Ground-state bootstrap of three coupled Kerr oscillators with one-photon driving

Bosonic modes a, b and c have, with no cut-off on the number of quanta,
  H = a†²a² + a†a + (a† + a) + b†²b² + b†b + (b† + b) + c†²c² + c†c + (c† + c) + 0.5(a†b† + ab) + 0.5(a†c† + ac).
Bound its lowest eigenvalue E₀ on both sides.

Bounds, including derived ones, are rounded outwards (lower ones down, upper ones up). Widths and growth factors come from the printed numbers, and keep two significant digits.

Means are taken in a ground state, averaged over (b, c) → (c, b) and complex conjugation, so they are real. The equations of motion are
  [a, H] = 2a†a² + a + 0.5b† + 0.5c† + 1
  [b, H] = 2b†b² + 0.5a† + b + 1
  [c, H] = 2c†c² + 0.5a† + c + 1
Stationarity, ⟨[O, H]⟩ = 0, gives
  O = a: 2⟨a†a²⟩ + ⟨a⟩ + 0.5⟨b⟩ + 0.5⟨c⟩ + 1 = 0
  O = b: 2⟨b†b²⟩ + 0.5⟨a⟩ + ⟨b⟩ + 1 = 0
  O = a²: 4⟨a†a³⟩ + 4⟨a²⟩ + ⟨b†a⟩ + ⟨c†a⟩ + 2⟨a⟩ = 0
  O = a†b: −2⟨a†b†a²⟩ + 2⟨b†²ab⟩ + 0.5⟨a²⟩ − 0.5⟨b²⟩ − 0.5⟨bc⟩ + ⟨a⟩ − ⟨b⟩ = 0
  O = ab: 2⟨a†a²b⟩ + 2⟨b†ab²⟩ + 0.5⟨a†a⟩ + 2⟨ab⟩ + 0.5⟨b†b⟩ + 0.5⟨c†b⟩ + ⟨a⟩ + ⟨b⟩ + 0.5 = 0
No operator lowers the ground energy, so ⟨O†[H, O]⟩ ≥ 0:
  O = a: −2⟨a†²a²⟩ − ⟨a†a⟩ − 0.5⟨ab⟩ − 0.5⟨ac⟩ − ⟨a⟩ ≥ 0
  O = a†: 2⟨a†²a²⟩ + 5⟨a†a⟩ + 0.5⟨ab⟩ + 0.5⟨ac⟩ + ⟨a⟩ + 1 ≥ 0
  O = b: −2⟨b†²b²⟩ − 0.5⟨ab⟩ − ⟨b†b⟩ − ⟨b⟩ ≥ 0
  O = b†: 2⟨b†²b²⟩ + 0.5⟨ab⟩ + 5⟨b†b⟩ + ⟨b⟩ + 1 ≥ 0
  O = a†a: −0.5⟨ab⟩ − 0.5⟨ac⟩ − ⟨a⟩ ≥ 0
  O = a†b: 2⟨a†²b†a²b⟩ − 2⟨a†b†²ab²⟩ − 0.5⟨a†a²b⟩ + 4⟨a†b†ab⟩ + 0.5⟨b†ab²⟩ + 0.5⟨b†abc⟩ − 2⟨b†²b²⟩ − ⟨a†ab⟩ + ⟨b†ab⟩ − ⟨ab⟩ − ⟨b⟩ ≥ 0

By themselves, squares O†O with O above degree 2 add nothing, since their leading terms can't cancel. They count in the rows that impose both ⟨O†O⟩ ≥ 0 and ⟨O†[H, O]⟩ ≥ 0. The table has the least and greatest ⟨H⟩ that the constraints allow, for all O up to a degree, from exactly checked semidefinite duals. The width between them is relative to 0.232, the best upper bound's gain over the best coherent state, whose energy is about −1.593.

constraints | free moments | lower | upper | width | seconds
squares only | 64 | −1.8282 | none | — | 0.1
both, degree 2 | 110 | −1.8282 | −1.787 | 0.18 | 0.5
both, degree 3 | 410 | −1.8254355 | −1.825381 | 2.3×10⁻⁴ | 45

A trial state with 18 oscillator states a mode gives E₀ ≤ −1.8254319. With constraints left out at degree 3, each bound's distance from the opposite end of the best interval, [−1.8254355, −1.8254319], grows by the factor in brackets:

restriction | lower | upper
O above degree 2 only annihilates | −1.82626 (×230) | −1.8222 (×59)
O above degree 2 has at most one creation operator | −1.825515 (×23) | −1.8238 (×30)
no O above degree 2 mixes modes | −1.82577 (×94) | −1.8216 (×70)
⟨O†[H, O]⟩ ≥ 0 only to degree 2, stationarity kept | −1.8254389 (×1.9) | −1.8242 (×23)
⟨O†O⟩ only to degree 2 | −1.8266 (×320) | −1.8240 (×26)

With ⟨H⟩ at most the trial state's energy, the constraints bound other means, beside uncertified values.

mean of | certified at degree 3 | an optimum with squares only
a†a | [0.17670, 0.17672] | 0.18
b†b | [0.35294, 0.35296] | 0.35
a†²a² | [0.02081, 0.02083] | 0.020
a† + a | [−0.69864, −0.69861] | −0.70
a†² + a² | [0.10754, 0.10759] | 0.10
a†b + b†a | [0.45469, 0.45472] | 0.46
a†b† + ab | [0.07274, 0.07278] | 0.061
a†b†ab | [0.02619, 0.02621] | 0.031

The best coherent state, rounded to a = −0.4, b = −0.5 and c = −0.5, gives E₀ ≤ −1.589. The ratio ⟨a†²a²⟩/⟨a†a⟩² is in [0.6663, 0.6672], so the number distribution is narrower than Poisson's. The variance of a + a† is in [0.9728, 0.9730], below the vacuum's 1. The covariance of a†a and b†b is negative, in [−0.03619, −0.03615].